Weighted clusters for the mixed-spin (1, 1/2) XY model on a 1/6-depleted square lattice, J = (0.8, 0.5, 1, 0.2), Δ = 0

Spins 1 (A sites) and 1/2 (B and C sites) sit on an infinite square lattice with 1/6 of its sites removed. Its 2D cell has five sites (A1, A2, B1, B2, C), and B2(−1,0) is B2 shifted by (−1,0) cells. Each cell's eight bonds form four symmetry classes:
class 1, J₁ = 0.8: A1–B2, A1–B2(−1,0), A2–B1, A2–B1(−1,0) (making chains)
class 2, J₂ = 0.5: A1–A2 (making dimers)
class 3, J₃ = 1: A1–C(0,−1), A2–C (making three-site paths)
class 4, J₄ = 0.2: B1–B2 (making dimers)
H = Σ J (SˣᵢSˣⱼ + SʸᵢSʸⱼ + Δ SᶻᵢSᶻⱼ) counts each bond once, with Δ = 0 and ħ = 1. Bound the ground-state energy per site, e.

Bounds are rounded outwards (lower ones down, upper ones up), and the levels in the term-by-term sum down. Unless stated otherwise, gaps and percentages come from the printed numbers.

Let t₁, t₂, t₃, t₄ be the means of ⟨SˣSˣ + SʸSʸ⟩ over each class and z₁, z₂, z₃, z₄ those of ⟨SᶻSᶻ⟩ over each class. Then e = 0.64 t₁ + 0.1 t₂ + 0.4 t₃ + 0.04 t₄. One bond splits by its total Sᶻ, with levels ±√0.32, 0 in class 1; ±√0.5, 0, −0.5, 0.5, 0 in class 2; ±√0.5, 0 in class 3; −0.1, 0.1, 0 in class 4. Term by term, e ≥ −(4/5) × 0.5657 − (3/5) × 0.7072 − (1/5) × 0.1 > −0.8969.

Any state bounds e from above. These repeat a unit along the given cell vectors, perhaps with commuting or disjoint gates on top, so that interval arithmetic can evaluate them on the infinite lattice.
optimized unit | repeated by | e ≤
ten unentangled spins | (1,0) (0,2) | −0.63 + 10⁻⁶
ten spins with 16 commuting gates exp(−iθSᶻSᶻ), one a bond, in local axes | (1,0) (0,2) | −0.6737
two 10-site clusters | (2,0) (1,−2) | −0.6643
one 10-site cluster joined by two 3-site and two 2-site gates | (1,0) (0,2) | −0.6800

For Anderson's cluster bound, spread one cell's total couplings, 3.2 for t₁, 0.5 for t₂, 2 for t₃, 0.2 for t₄, 0 for z₁, 0 for z₂, 0 for z₃ and 0 for z₄, over the matching terms in a cluster, to make an operator W. Averaged over its symmetry copies, ⟨W⟩ = 5e in the ground state, so e ≥ λ/5 for its lowest eigenvalue λ. The weights can be tuned, and other terms added with weights that cancel over equivalent places, since neither changes that average. These are five of 34 clusters tried with tuned weights, each the best trade-off of bound and simplicity in its size range, except III, picked as a weaker contrast:
I, A1 with its four neighbours and two further sites: A1, A2, C(0,−1), B2, B2(−1,0), B1, B1(−1,0)
II, a class-1 bond with four of its five neighbours and one further site: A1, B2, A2, B1, C(0,−1), A1(1,0), A2(0,−1)
III, a class-2 bond with its six neighbours: A1, A2, C, C(0,−1), B1, B2, B1(−1,0), B2(−1,0)
IV, a class-1 bond with its five neighbours and two further sites: A1, B2, A2, B1, C(0,−1), A1(1,0), B2(−1,0), B1(−1,0), A2(0,−1)
V, A1 with its four neighbours and six further sites: A1, A2, C(0,−1), A2(0,−1), C, B2, B2(−1,0), B1, B1(−1,0), A1(1,0), A1(−1,0)

The table has certified lower bounds on e, with the number of free weights in brackets. The gap is from a row's best bound to the best trial state's energy, relative to that energy's magnitude, 0.6800.
cluster | sites | bonds by class | equal weights | tuned weights | added one- and two-site terms | added three-site terms | gap | seconds
I | 7 | 4+1+1+2 | −0.7504 | −0.7426 (2) | −0.7373 (7) | −0.7372 (19) | 8.4% | 0.6
II | 7 | 3+1+2+1 | −0.7409 | −0.7237 (6) | −0.7215 (13) | −0.7214 (31) | 6.1% | 1
III | 8 | 4+1+2+2 | −0.7372 | none free | none free | none free | 8.4% | 0.3
IV | 9 | 5+1+2+2 | −0.7253 | −0.7106 (12) | −0.7066 (35) | −0.7066 (107) | 3.9% | 27
V | 11 | 6+1+3+2 | −0.7176 | −0.7047 (8) | −0.7027 (23) | not run | 3.3% | 9
On V, tuned weights close 34% of the gap from −0.7176 and added one- and two-site terms 5.3%. The 7 sites of II beat the 8 of III by 0.0158.

Number the sites of V from 1 to 11. Each row's terms share its weight evenly.
for | terms | equal weight | mean in a ground state of that W | tuned weight
t₁ | 1–6, 1–7 | 16/15 | −0.513 | 2.4
t₁ | 2–8, 2–9 | 16/15 | −0.584 | 0.2
t₁ | 6–10, 7–11 | 16/15 | −0.635 | 0.6
t₂ | 1–2 | 0.5 | −1.034 | 0.5
t₃ | 1–3 | 2/3 | −0.522 | 1.4
t₃ | 2–5 | 2/3 | −0.608 | 0.1
t₃ | 3–4 | 2/3 | −0.637 | 0.5
t₄ | 6–8, 7–9 | 0.2 | −0.229 | 0.2
z₁ | 1–6, 1–7 | 0 | −0.064 | −0.5
z₁ | 2–8, 2–9 | 0 | −0.099 | 0.2
z₁ | 6–10, 7–11 | 0 | −0.145 | 0.3
z₂ | 1–2 | 0 | −0.113 | 0
z₃ | 1–3 | 0 | −0.073 | −0.3
z₃ | 2–5 | 0 | −0.122 | 0.1
z₃ | 3–4 | 0 | −0.149 | 0.2
z₄ | 6–8, 7–9 | 0 | −0.010 | 0
Equal weights let t₁ be −0.635 on 6–10 but −0.513 on the equivalent 1–6. Tuning gives these two terms the weights 0.30 and 1.2, and both means become −0.565 in a mixture of the tuned W's lowest states. For total Sᶻ = 0, 1, 2, 3, 4, W's lowest levels are −3.5242, −3.5083, −3.4574, −3.3598, −3.1844, and no other sector goes below the least of them. With these rounded weights, interval Cholesky factorization proves W ≥ −3.5242, so e ≥ −0.7049. The table's −0.7047 comes from a separate certificate, with the weights tuned to seven decimals.

That optimum still tells apart operators that the lattice makes equivalent. Added terms equalize the sets (a), (b) and (c) in turn, each the best of up to four tried, using seven of the 15 further free weights.
set | added terms | mean just before its turn | weight
(a) | SˣSˣ + SʸSʸ on 1–8, 1–9 | 0.476 | −0.183
(a) | SˣSˣ + SʸSʸ on 2–6, 2–7 | 0.489 | −0.117
(a) | SˣSˣ + SʸSʸ on 8–10, 9–11 | 0.535 | 0.3
(b) | (Sᶻ₁)² | 0.483 | 0.095
(b) | (Sᶻ₂)² | 0.501 | 0.065
(b) | (Sᶻ₄)² | 0.451 | −0.06
(b) | (Sᶻ₁₀)², (Sᶻ₁₁)² | 0.438 | −0.1
(c) | Sᶻ₁Sᶻ₈, Sᶻ₁Sᶻ₉ | −0.013 | −0.049
(c) | Sᶻ₂Sᶻ₆, Sᶻ₂Sᶻ₇ | −0.014 | −0.134
(c) | Sᶻ₈Sᶻ₁₀, Sᶻ₉Sᶻ₁₁ | −0.005 | 0.183
The 16 earlier weights are now 2.064, 0.193, 0.943, 0.5, 1.25, 0.109, 0.641, 0.2, −0.059, 0.186, −0.127, 0, −0.065, 0.147, −0.082, 0. With this rounding, W ≥ −3.5147, so e ≥ −0.7030, a gain of 0.0019. With unrounded weights, the three steps bring 42%, 42% and 16% of the gain. The table's −0.7027 comes from a separate certificate, with all 23 free weights tuned to seven decimals.

The best lower bound is the table's entry for V with added one- and two-site terms, whose certificate isn't printed. So −0.7027 ≤ e ≤ −0.6800, which is 0.0500 to 0.0727 below the unentangled state's −0.63. Quantum Monte Carlo on 800 sites at temperature 1/20 gives an uncertified −0.6845 ± 0.0002, 80% of the way from the lower bound to the upper.
uncertified mean | optimum of cluster V | best trial state | difference × coefficient in e
t₁ | −0.5631 | −0.5416 | 0.0138
t₂ | −1.0416 | −1.0175 | 0.0024
t₃ | −0.5708 | −0.5555 | 0.0061
t₄ | −0.2436 | −0.2381 | 0.0002
z₁ | −0.0858 | −0.0741 | 0.0000
z₂ | −0.1052 | −0.0868 | 0.0000
z₃ | −0.0948 | −0.0868 | 0.0000
z₄ | −0.0125 | −0.0082 | 0.0000
The last column adds up to 0.0225, which differs from cluster V's gap of 0.0227 owing to rounding.

Retuning cluster IV, without added terms, at other values of Δ gives these bounds, beside some of its uncertified means:
Δ | e ≥ | z₁ | z₂ | z₃ | z₄
−0.6 | −0.6549 | −0.06 | −0.09 | −0.07 | −0.01
−0.4 | −0.6710 | −0.07 | −0.10 | −0.08 | −0.01
−0.2 | −0.6895 | −0.08 | −0.11 | −0.09 | −0.01
0.2 | −0.7345 | −0.10 | −0.13 | −0.12 | −0.01
0.4 | −0.7616 | −0.12 | −0.15 | −0.13 | −0.01
0.8 | −0.8285 | −0.16 | −0.23 | −0.17 | −0.02
Used as a trial state at another Δ, the original ground state has energy e + (0.64 z₁ + 0.1 z₂ + 0.4 z₃ + 0.04 z₄)(Δ), which can't be below that row's bound. Since e ≤ −0.6800, Δ = 0.8 gives 0.64 z₁ + 0.1 z₂ + 0.4 z₃ + 0.04 z₄ ≥ (−0.8285 + 0.6800)/0.8 ≥ −0.186 and Δ = −0.6 gives 0.64 z₁ + 0.1 z₂ + 0.4 z₃ + 0.04 z₄ ≤ (−0.6549 + 0.6800)/(−0.6) ≤ −0.041.